The C6–N1 π bond order in 2-pyrimidinone from energy bounds alone

2-Pyrimidinone, C₄H₄N₂O, is the planar ring NH–C(O)–N–CH–CH–CH, numbered 1 to 6 in that order, with O7 on C2. The ring atoms lie on a circle in the yz plane, with z pointing from its centre to N1 and numbers increasing from +z towards +y, and outside bonds are radial. It has N1–C2 = 1.41, C2–N3 = 1.40, N3–C4 = 1.30, C4–C5 = 1.43, C5–C6 = 1.37, C6–N1 = 1.36, C2–O7 = 1.21, N–H = 1.01 and C–H = 1.09 Å. Ĥ is the Coulomb Hamiltonian of 8 π electrons (42 more are frozen) in 7 orbitals: π₁² π₂² π₃² π₄² of Hartree–Fock (RHF) in cc-pVDZ, and the 3 virtual π combinations closest to the STO-3G space. Its rounded integrals define a finite-basis problem, not the continuum one. Energies are in mEh, with totals counted from E(RHF) = −337.586 Eh. The Fock levels are π₁ −624 (34% on N1), π₂ −493 (38% on O7), π₃ −467 (34% on C4), π₄ −335 (34% on C5), π₅ 165 (33% on C4), π₆ 250 (35% on C2) and π₇ 408 (22% on C2). Percentages are uncertified weights of orbitals on atoms and, below, of vectors in excitations i → a of the RHF determinant (only the largest are listed).

ψ is the lowest of 490 ¹A′ states (in Cs), and A is the C6–N1 π bond order, ½(u†v + v†u) summed over spin, for their atomic p_x orbitals u and v. Operators are projected on these states. Atomic orbitals are the valence STO-3G functions, projected on the active orbitals and Löwdin-orthogonalized. Enclose ⟨A⟩ in ψ from the concavity of the lowest energy of Ĥ + λA, using a sharp floor under the second level and these trial states, found anew at each λ in fixed orbitals: configuration interaction truncated by excitation rank. Bounds are rounded outwards. Widths are taken from the printed bounds; other table entries, intermediate steps and diagnostics use unrounded values.

As exceptions, the worked example's bounds on ⟨A⟩, its δ, each λ* and ratios quoted in the text come from the printed numbers. The Ritz bound U is rounded up, and Temple's L down.

Shell by shell, RHF gives 2×0.1972 (π₁) + 2×0.1786 (π₂) + 2×0.0046 (π₃) − 2×0.1334 (π₄) ≈ 0.494. A's spectrum lies between A₋ = −1 and A₊ = 1. With ψ as a trial state, the lowest ¹A′ level of Ĥ + λ(A − 0.49) obeys E₀(λ) ≤ E₀(0) + λ(⟨A⟩ − 0.49). So ⟨A⟩ is enclosed by a Ritz bound U ≥ E₀(0) and Temple's L = E − σ²/(β − E) ≤ E₀(±λ), where E and σ are a trial state's mean energy and spread. β is the second level (at λ = 0, 75% π₄ → π₅) rounded down, and is proved by an untimed Cholesky factorization after lifting the lowest state. λ is in mEh.

CISDT (255 functions) has U = −65.6. At λ = 200, L = −93.02 − 77.945²/(167 + 93.02) ≈ −116.4, so ⟨A⟩ ≥ 0.49 + (−116.4 + 65.6)/200 ≈ 0.23. At λ = −200, L = −78.83 − 64.760²/(165 + 78.83) ≈ −96.1, so ⟨A⟩ ≤ 0.49 + (−65.6 + 96.1)/200 ≈ 0.65.
λ | E | σ | β | L | ⟨A⟩
−1000 | −335.6 | 81.4 | −92 | −362.9 | ≤ 0.79
−500 | −149.4 | 61.1 | 102 | −164.3 | ≤ 0.69
−200 | −78.8 | 64.8 | 165 | −96.1 | ≤ 0.65
−100 | −67.9 | 68.1 | 177 | −86.9 | ≤ 0.71
−50 | −65.6 | 69.8 | 181 | −85.4 | ≤ 0.89
0 | −65.7 | 71.4 | 183 | −86.2 | –
50 | −68.2 | 72.9 | 184 | −89.3 | ≥ 0.01
100 | −73.5 | 74.4 | 182 | −95.2 | ≥ 0.19
200 | −93.0 | 77.9 | 167 | −116.4 | ≥ 0.23
500 | −234.4 | 105 | −70 | −301.2 | ≥ 0.01
1000 | −734.6 | 169 | −664 | −1138.6 | ≥ −0.59

Summed over excited states, the uncertified curvature −E₀″(0) is χ = 2×0.242²/252 (75% π₄ → π₅) + 2×0.132²/370 (41% π₄ → π₆) + 2×0.139²/484 (28% π₁ → π₅) + 2×0.148²/536 (24% π₁ → π₆) + … ≈ 0.00101. If the uncertainty δ = U − L(0) = 20.6 and χ stayed constant, ±λ would give a width of 2δ/λ + χλ, which is least, 0.41, at λ* = √(41.2/0.00101) ≈ 200. Of the actual 0.42, rounding aside, about 50% comes from curvature, 43% from the errors of L and the rest from the error of U.

For each trial space, trying round λ in a range set by λ*, the excitation gap and A's spread, and with the width in units of 0.0326, the distance from RHF's 0.4940 to the uncertified true 0.4614:
trial | dimension | ms each | δ | λ* | best λ tried | lower | upper | width
RHF | 1 | <0.1 | 330 | 810 | ±200 | A₋ | A₊ | 61
CISD | 91 | 0.5 | 25 | 220 | ±200 | 0.16 | 0.70 | 17
CISDT | 255 | 3 | 21 | 200 | ±200 | 0.23 | 0.65 | 13
CISDTQ | 420 | 8 | 0.57 | 34 | ±50 | 0.422 | 0.497 | 2.3
CISDTQ5 | 480 | 11 | 0.34 | 26 | ±20 | 0.433 | 0.489 | 1.7

From CISDT to CISDTQ5, δ shrinks 62-fold and the width 7.5-fold. The RHF value, 0.493997, is first excluded by CISDTQ5, and that proves that correlation in this space lowers ⟨A⟩ by 0.004 to 0.061. Of the uncertified shift, −0.0326, changes of occupation (chiefly π₂ −0.039, π₃ −0.052, π₄ −0.060, π₅ +0.075 and π₆ +0.058) supply −0.0188. The other −0.0138 is off-diagonal, A_pq times the density matrix, with its largest terms from π₄–π₅ (2×0.163×(−0.0675) ≈ −0.022), π₃–π₅ (2×0.113×0.0392 ≈ 0.0089) and π₃–π₆ (2×0.0815×(−0.0458) ≈ −0.0075).